Is there a bond in the 10mφ state of NeH¹⁰⁺?

An electron in ℝ³ has H = −½Δ − 10/r_A − 1/r_B in atomic units, with A and B fixed R apart. In ξ = (r_A+r_B)/R and η = (r_B−r_A)/R, the level that becomes 10m in the united atom, 10mφ, has axial angular momentum m = 3, no node in ξ and 6 nodes in η. With its energy E(R), does W = E + 10/R have a well, or dip under its limit at infinite R?

Bounds are rounded outwards (lower ones down, upper ones up), with distances after "good to" rounded up. The percentage and the limit on t come from the printed numbers, and are rounded down.

The levels 4fφ, 5gφ, … differ only in η nodes and never cross. At large R the first 6 go to A's n = 4 to 9, so 10mφ ends at −1/2 on A, with n = 10 and parabolic numbers n₁ = 0, n₂ = 6. There W ≈ −1/2 + 9/R − 9/R² − 117/(2R³) (uncertified), which repels at long range through the charges 1 and 9 of the fragments.

With E = −2p²/R², 2r_Ar_B(H−E) is the sum of X = −∂(ξ²−1)∂ + 9/(ξ²−1) + p²(ξ²−1) − 11Rξ on ξ > 1 and Y = −∂(1−η²)∂ + 9/(1−η²) + p²(1−η²) − 9Rη on |η| < 1. X's lowest eigenvalue α and Y's seventh β grow with p and cancel at the level, so 10mφ lies above a trial energy exactly when α + β > 0 there. On Laguerre and Legendre series, X and Y are diagonal plus a sum of squares. Dropping the squares beyond a cut gives exact floors under α and β, and zeroing the coefficients beyond it gives ceilings. At R = 12, cuts at N Laguerre and L Legendre terms give:
N | L | W ≥ | W ≤ | above −1/2?
2 | 8 | −0.307 | 0.403 | yes
3 | 10 | −0.053 | 0.278 | yes
3 | 12 | 0.165 | 0.233 | yes
4 | 14 | 0.207 | 0.218 | yes
4 | 16 | 0.214 | 0.217 | yes

By the virial theorem the product RE falls as R grows, with slope −⟨−½Δ⟩. So a floor under E at R keeps W ≥ −1/2 inwards as far as (RE + 10)/(−1/2). From R = 80:
E(80) ≥ −0.515, so RW ≥ 80×(−0.515) + 10 = −31.2, good to 63.
E(63) ≥ −0.519, so RW ≥ 63×(−0.519) + 10 = −22.697, good to 46.
E(46) ≥ −0.527, so RW ≥ 46×(−0.527) + 10 = −14.242, good to 29.
E(29) ≥ −0.548, so RW ≥ 29×(−0.548) + 10 = −5.892, good to 12.
E(12) ≥ −0.618, so RW ≥ 12×(−0.618) + 10 = 2.584, which isn't negative.
These 5 steps (0.1 s) prove W ≥ −1/2 for all R ≤ 80. They exclude neither a well above −1/2 nor one beyond 80. The 9/R alone would allow steps of 9/(1/2) ≈ 18; the first is 17, and the shortest but the last 17.

At R = 12, E ≤ −0.6174 lies at least 0.117 under −1/2, which is at least 14% of the repulsion 10/12. Multiplying both charges by t and dividing R by t multiplies E by t² and the repulsion by t³, so 10mφ would dip under its limit for t < 0.14.